Lowest energy at 5/2 flux quanta per cell in a hexagonal lattice with plane group p6

A spinless charge in the infinite plane has H = (−i∇ − A)² + V, with

V = −0.4 C₁ − 0.3 C₂ − 0.2 C₃
C₁ = cos x + cos y + cos(x − y)
C₂ = cos 2x + cos 2y + cos(2x − 2y)
C₃ = cos(3x − y) + cos(2x − 3y) + cos(x + 2y)

The coordinates are the phases bᵢ·r of the cell's reciprocal basis, so ∇² = ∂x² + ∂x∂y + ∂y², with energies in units of ħ²b₁²/2m. Reciprocal vectors G = (h, j) have integer entries, and |G|² = h² + hj + j². Lengths are in units of 1/b₁. The field B = curl A is uniform, and B times the cell's area is 2π × 5/2. Bound the bottom E₀ of the spectrum.

Bounds are rounded outwards (lower ones down, upper ones up) unless marked ≈, and the factors exp(−X/2) and √(1 − exp(−X)) below are rounded up. Percentages come from the printed numbers.

The cell's area is 4π²/√0.75, so B ≈ 0.34458, and without V the Landau levels are (2n + 1)B. Term by term, V ≥ v = −(0.4×3 + 0.3×3 + 0.2×3) = −2.7. Hence E₀ ≥ B + v ≥ −2.356. By the diamagnetic inequality, E₀ is also at least its value with no field, which plane waves put above −0.484. To mix the two, let K = (−i∇ − A)² ≥ B and write H = 0.1K + (0.9K + V). The bracket is at least the bottom of −0.9∇² + V, which plane waves put above −0.548. So E₀ ≥ 0.1B − 0.548 ≥ −0.514, which gains nothing.

Let P project on the lowest Landau level. It turns a wave exp(iG·r) into exp(−X/2) times a unitary, with X = |G|²/2B. These are the waves of V and V²:

wave | G² | sum of coefficients' sizes ≤ | X | exp(−X/2) ≤
C₁ | 1 | 3 | 1.451 | 0.485
C₂ | 4 | 3 | 5.804 | 0.055
C₃ | 7 | 3 | 10.2 | 0.007
C₄ = cos(2x − y) + cos(x − 2y) + cos(x + y) | 3 | 3 | 4.35 | 0.114
C₅ = cos(3x − 2y) + cos(2x + y) + cos(x − 3y) | 7 | 3 | 10.2 | 0.007
C₆ = cos 3x + cos 3y + cos(3x − 3y) | 9 | 3 | 13.1 | 0.002
C₇ = cos(4x − 2y) + cos(2x − 4y) + cos(2x + 2y) | 12 | 3 | 17.4 | 0.001
C₈ = cos(4x − y) + cos(3x − 4y) + cos(x + 3y) | 13 | 3 | 18.9 | 0.001
C₉ = cos(4x − 3y) + cos(3x + y) + cos(x − 4y) | 13 | 3 | 18.9 | 0.001
C₁₀ = cos 4x + cos 4y + cos(4x − 4y) | 16 | 3 | 23.2 | 0.001
C₁₁ = cos(5x − 3y) + cos(3x + 2y) + cos(2x − 5y) | 19 | 3 | 27.6 | 0.001
C₁₂ = cos(5x − y) + cos(4x − 5y) + cos(x + 4y) | 21 | 3 | 30.5 | 0.001
C₁₃ = cos(5x − 4y) + cos(4x + y) + cos(x − 5y) | 21 | 3 | 30.5 | 0.001
C₁₄ = cos(6x − 2y) + cos(4x − 6y) + cos(2x + 4y) | 28 | 3 | 40.6 | 0.001

So ‖PVP‖ ≤ 1.2×0.485 + 0.9×0.055 + 0.6×0.007 = 0.6357. Each wave leaks out of the level with amplitude √(1 − exp(−X)), so the squared coupling to higher levels is at most (1.2×0.876 + 0.9×0.999 + 0.6×1)² ≤ 6.51. It's also at most ‖PV²P‖, and
V² = 0.435 + 0.34 C₁ + 0.25 C₂ + 0.16 C₃ + 0.54 C₄ + 0.2 C₅ + 0.26 C₆ + 0.17 C₇ + 0.08 C₈ + 0.06 C₉ + 0.045 C₁₀ + 0.06 C₁₁ + 0.06 C₁₂ + 0.04 C₁₃ + 0.02 C₁₄
makes that at most 0.435 + 1.02×0.485 + 0.75×0.055 + 0.48×0.007 + 1.62×0.114 + 0.6×0.007 + 0.78×0.002 + 0.51×0.001 + 0.24×0.001 + 0.18×0.001 + 0.135×0.001 + 0.18×0.001 + 0.18×0.001 + 0.12×0.001 + 0.06×0.001 ≤ 1.17. The two blocks of H are at least B − 0.6357 ≥ −0.2912 and 3B + v ≥ −1.6663. The 2×2 matrix with that diagonal and squared coupling 1.17 gives E₀ ≥ −2.261, which is no improvement. From above, the level's Gaussian state damps each wave by exp(−X). Centred at (0, 0)π, where C₁ ≈ 3.00, C₂ ≈ 3.00 and C₃ ≈ 3.00, it gives E₀ ≤ 0.061.

The unitaries for (1, 0) and (0, 1) commute up to exp(±2πi × 2/5), so they reduce to 5×5 clock and shift matrices, times phases exp(iθ₁) and exp(iθ₂). Now let P keep N levels. At each θ, Ritz's method gives an upper bound. Any E < (2N + 1)B + v is a lower one if no eigenvalue falls below it on subtracting [PV²P − (PVP)²]/[(2N + 1)B + v − E] (Schur). The best state's energy is stationary in θ, so a grid of half-spacing δ misses it by at most ½Σ|V(G)|(|h| + |j|)²δ² ≈ 9.80δ², an allowance that the lower bounds include.

N | (2N + 1)B + v | E₀ ≥ | E₀ ≤ | width/(B − E₀) | allowance for θ | time
1 | −1.67 | −1.993 | 0.006 | 263% | 0.012 | 0.3 s
2 | −0.98 | −1.530 | −0.144 | 182% | 0.012 | 0.3 s
4 | 0.40 | −0.812 | −0.275 | 71% | 0.012 | 0.5 s
8 | 3.16 | −0.459 | −0.384 | 9.9% | 0.0013 | 8.5 s
20 | 11.43 | −0.4195 | −0.4169 | 0.34% | 0.0013 | 25 s

So −0.4195 ≤ E₀ ≤ −0.4169, and the lattice lowers the energy by between 0.7614 and 0.7641. The table's percentages take B − E₀ as 0.7614. The lowest level's upper bound alone finds 44% of the proved 0.7614. At other fields:

flux quanta | B | E₀ | B − E₀
0 | 0 | [−0.484, −0.483] | [0.483, 0.484]
2 | 0.2757 | [−0.449, −0.437] | [0.712, 0.725]
5/2 | 0.34458 | [−0.4195, −0.4169] | [0.7614, 0.7641]
6 | 0.82699 | [−0.232, −0.230] | [1.056, 1.059]